Kambe's coupling scheme for a Heisenberg magnet on a graph of six sites and twelve bonds

Site i has spin sᵢ and spin vector Sᵢ (ħ = 1). Find the lowest eigenvalue E₀, and the fields h at which the magnetization jumps when −hΣᵢ Sᵢᶻ is added, for
  (a) H = 3S₁·S₄ + 3S₁·S₅ + 3S₁·S₆ + 3S₂·S₄ + 3S₂·S₅ + 3S₂·S₆ + 3S₃·S₄ + 3S₃·S₅ + 3S₃·S₆ + 3S₄·S₅ + S₄·S₆ + S₅·S₆, with all spins 1
  (b) H = S₁·S₄ + S₁·S₅ + S₁·S₆ + S₂·S₄ + S₂·S₅ + S₂·S₆ + S₃·S₄ + S₃·S₅ + S₃·S₆ + 2S₄·S₅ + 5S₄·S₆ + 5S₅·S₆, with all spins 1/2
  (c) H = 2S₁·S₄ + 2S₁·S₅ + 2S₁·S₆ + 2S₂·S₄ + 2S₂·S₅ + 2S₂·S₆ + 2S₃·S₄ + 2S₃·S₅ + 2S₃·S₆ + S₄·S₅ + 5S₄·S₆ + 5S₅·S₆, with all spins 1/2
  (d) H = S₁·S₄ + S₁·S₅ + S₁·S₆ + S₂·S₄ + S₂·S₅ + S₂·S₆ + S₃·S₄ + S₃·S₅ + S₃·S₆ + 2S₄·S₅ + 6S₄·S₆ + 6S₅·S₆, with all spins 1

(a) Let A = S₁ + S₂, B = A + S₃, C = S₄ + S₅, D = C + S₆, S = B + D. Then
  H = 3S₄·S₅ + C·S₆ + 3B·D = −(3/2)B² + C² − D² + (3/2)S² − 7.
These squares commute, a group of spin p has the square p(p + 1), and only the triangle rule ties their spins. For each spin of each group, keep the least sum of the terms within it, with the spins of its two parts that reach it:
  For A, spin 0 gives 0; 1 gives 0; 2 gives 0
  For B, spin 0 from (1, 1) gives 0; 1 from (0, 1) gives −3; 2 from (1, 1) gives −9; 3 from (2, 1) gives −18
  For C, spin 0 gives 0; 1 gives 2; 2 gives 6
  For D, spin 0 from (1, 1) gives 2; 1 from (0, 1) gives −2; 2 from (1, 1) gives 2 − 6 = −4; 3 from (2, 1) gives 6 − 12 = −6
  For S, spin 0 from (3, 3) gives −18 − 6 = −24; 1 from (3, 3) gives −18 − 6 + 3 = −21; 2 from (3, 3) gives −18 − 6 + 9 = −15; 3 from (3, 3) gives −18 − 6 + 18 = −6; 4 from (3, 3) gives −18 − 6 + 30 = 6; 5 from (3, 3) gives −18 − 6 + 45 = 21; 6 from (3, 3) gives −18 − 6 + 63 = 39

So E₀ = −24 − 7 = −31, at total spin 0. Minimizing each square separately would give −37, 19% too low. The slopes of the lower convex hull of the last line are the fields: the magnetization jumps to 1 at h = 3, to 2 at h = 6, to 3 at h = 9, to 4 at h = 12, to 5 at h = 15 and to 6 at h = 18.

(b) With the same groups,
  H = 2S₄·S₅ + 5C·S₆ + B·D = −(1/2)B² − (3/2)C² + 2D² + (1/2)S² − 27/8.
The least partial sums are
  For A, spin 0 gives 0; 1 gives 0
  For B, spin 1/2 from (0, 1/2) gives −3/8; 3/2 from (1, 1/2) gives −15/8
  For C, spin 0 gives 0; 1 gives −3
  For D, spin 1/2 from (1, 1/2) gives −3 + 3/2 = −3/2; 3/2 from (1, 1/2) gives −3 + 15/2 = 9/2
  For S, spin 0 from (1/2, 1/2) gives −3/8 − 3/2 = −15/8; 1 from (3/2, 1/2) gives −15/8 − 3/2 + 1 = −19/8; 2 from (3/2, 1/2) gives −15/8 − 3/2 + 3 = −3/8; 3 from (3/2, 3/2) gives −15/8 + 9/2 + 6 = 69/8

So E₀ = −19/8 − 27/8 = −23/4, at total spin 1. Minimizing each square separately would give −27/4, 17% too low. The magnetization jumps to 2 at h = 2 and to 3 at h = 9.

(c) With the same groups,
  H = S₄·S₅ + 5C·S₆ + 2B·D = −B² − 2C² + (3/2)D² + S² − 21/8.
The least partial sums are
  For A, spin 0 gives 0; 1 gives 0
  For B, spin 1/2 from (0, 1/2) gives −3/4; 3/2 from (1, 1/2) gives −15/4
  For C, spin 0 gives 0; 1 gives −4
  For D, spin 1/2 from (1, 1/2) gives −4 + 9/8 = −23/8; 3/2 from (1, 1/2) gives −4 + 45/8 = 13/8
  For S, spin 0 from (1/2, 1/2) gives −3/4 − 23/8 = −29/8; 1 from (3/2, 1/2) gives −15/4 − 23/8 + 2 = −37/8; 2 from (3/2, 1/2) gives −15/4 − 23/8 + 6 = −5/8; 3 from (3/2, 3/2) gives −15/4 + 13/8 + 12 = 79/8

So E₀ = −37/8 − 21/8 = −29/4, at total spin 1. Minimizing each square separately would give −37/4, 28% too low. The magnetization jumps to 2 at h = 4 and to 3 at h = 21/2.

(d) With the same groups,
  H = 2S₄·S₅ + 6C·S₆ + B·D = −(1/2)B² − 2C² + (5/2)D² + (1/2)S² − 10.
The least partial sums are
  For A, spin 0 gives 0; 1 gives 0; 2 gives 0
  For B, spin 0 from (1, 1) gives 0; 1 from (0, 1) gives −1; 2 from (1, 1) gives −3; 3 from (2, 1) gives −6
  For C, spin 0 gives 0; 1 gives −4; 2 gives −12
  For D, spin 0 from (1, 1) gives −4; 1 from (2, 1) gives −12 + 5 = −7; 2 from (2, 1) gives −12 + 15 = 3; 3 from (2, 1) gives −12 + 30 = 18
  For S, spin 0 from (1, 1) gives −1 − 7 = −8; 1 from (2, 1) gives −3 − 7 + 1 = −9; 2 from (3, 1) gives −6 − 7 + 3 = −10; 3 from (3, 1) gives −6 − 7 + 6 = −7; 4 from (3, 1) gives −6 − 7 + 10 = −3; 5 from (3, 2) gives −6 + 3 + 15 = 12; 6 from (3, 3) gives −6 + 18 + 21 = 33

So E₀ = −10 − 10 = −20, at total spin 2. Minimizing each square separately would give −28, 40% too low. The magnetization jumps to 3 at h = 3, to 4 at h = 4, to 5 at h = 15 and to 6 at h = 21.